The ground-state spin of Fe₁₆ as an octagonal antiprism

All 16 sites are Fe³⁺ (s = 5/2). H = Σ J Sᵢ·Sⱼ over 32 bonds (model values, cm⁻¹):
J = 20 on 1–2, 1–8, 2–3, 3–4, 4–5, 5–6, 6–7, 7–8, 9–10, 9–16, 10–11, 11–12, 12–13, 13–14, 14–15, 15–16
J = 10 on 1–9, 1–10, 2–10, 2–11, 3–11, 3–12, 4–12, 4–13, 5–13, 5–14, 6–14, 6–15, 7–15, 7–16, 8–9, 8–16
Without diagonalizing, which total spin from 0 to 40 has the least energy E(S)? M is the total Sᶻ.

Bounds are rounded outwards (lower ones down, upper ones up). Differences and the percentage come from the printed bounds.

Lieb–Mattis fails on the loop 1–2–10–1, with its 3 antiferromagnetic bonds. A best collinear state turns 2, 4, 6, 8, 9, 11, 13, 15 down and frustrates 1–10, 2–11, 3–12, 4–13, 5–14, 6–15, 7–16, 8–9, for an energy −3000 + 2×500 = −2000 and |M| = 0. A matrix-product state certifies E(0) ≤ −2334.9. Any sector with a lower bound above that is out.

Split H − 97.5M into solvable pieces and their symmetry images, whose minima add up to a lower bound. S(A) sums the spins on the sites A, and a ⊗ b → c gives the sizes of two spins and of their sum. M′ is a piece's own M:
  15 S₁·S₂ − 30M′ is least at 5/2 ⊗ 5/2 → 1: 15×(−7.75) − 30×1 = −146.25 [16 images]
  2.5 S(1,2,10)² − 12.5M′ is least at spin 3/2: 2.5×3.75 − 12.5×(3/2) = −9.375 [16 images]
Bonds in several pieces get their full J: 15 + 5 = 20 on 1–2; 2×5 = 10 on 1–9 (and bonds equivalent by symmetry). The pieces' fields total 2×30 + 3×12.5 = 97.5 on every site. Subtract the squares' s(s+1) terms, 1050. The sum is −16×146.25 − 16×9.375 − 1050 = −3540, so at M = S, E(S) ≥ −3540 + 97.5S. That reaches −2334.9 at S ≈ 12.36, and excludes S ≥ 13.

A moment bound minimizes ⟨H⟩ requiring only ⟨O†O⟩ ≥ 0 for spin polynomials O of a given degree (at degree 3, scalars and vectors on connected sites), and that S² acts as S(S+1) in the moments used. Optimality adds two facts about a sector's lowest state: ⟨[H, Sᵢ·Sⱼ×Sₖ]⟩ = 0, and ⟨[O, [H, O]]⟩ ≥ 0 for O = Σ c Sᵢ·Sⱼ. Certified bounds on E(S) (costs are for S = 0), with a dash where one wasn't run:
S | multiplets | degree 1 (8 moments, <0.1 s) ≥ | degree 2 (284, 0.4 s) ≥ | + optimality (284, 0.7 s) ≥ | + degree 3 (1345, 5 s) ≥ | trial ≤
0 | 1.7×10⁹ | −2800.1 | −2355.9 | −2353.2 | −2343.4 | −2334.9
1 | 4.9×10⁹ | −2793.8 | −2349.5 | −2346.9 | −2336.9 | −2324.1
2 | 7.9×10⁹ | −2781.3 | −2336.4 | −2333.3 | – | –
3 | 1.0×10¹⁰ | −2762.6 | −2316.2 | – | – | –
4 | 1.2×10¹⁰ | −2737.6 | −2289.1 | – | – | –
5 | 1.4×10¹⁰ | −2706.3 | −2255.5 | – | – | –
6 | 1.4×10¹⁰ | −2668.8 | −2215.2 | – | – | –
7 | 1.4×10¹⁰ | −2625.1 | −2168.3 | – | – | –
8 | 1.4×10¹⁰ | −2575.1 | −2114.9 | – | – | –
9 | 1.3×10¹⁰ | −2518.8 | −2054.9 | – | – | –
10 | 1.1×10¹⁰ | −2456.3 | −1988.5 | – | – | –
11 | 1.0×10¹⁰ | −2387.6 | −1915.5 | – | – | –
12 | 8.5×10⁹ | −2312.6 | – | – | – | –
The spins not listed are already excluded.

Degree 1 removes S = 12; degree 2 removes S = 3 to 11; optimality removes S = 2; degree 3 removes none. E(0) is enclosed to 8.5 cm⁻¹ (0.36% of 2334.9). The bounds don't decide between S = 0 and 1. The trial energy for S = 1 is 10.8 cm⁻¹ above that for 0, and E(1) is enclosed to 12.8.

Uncertified, symmetrized ⟨Sᵢ·Sⱼ⟩ at S = 0 in the last relaxation (trial state in brackets), for one bond of each symmetry class: −7.20 (−7.19) on 1–2, −0.24 (−0.21) on 1–9.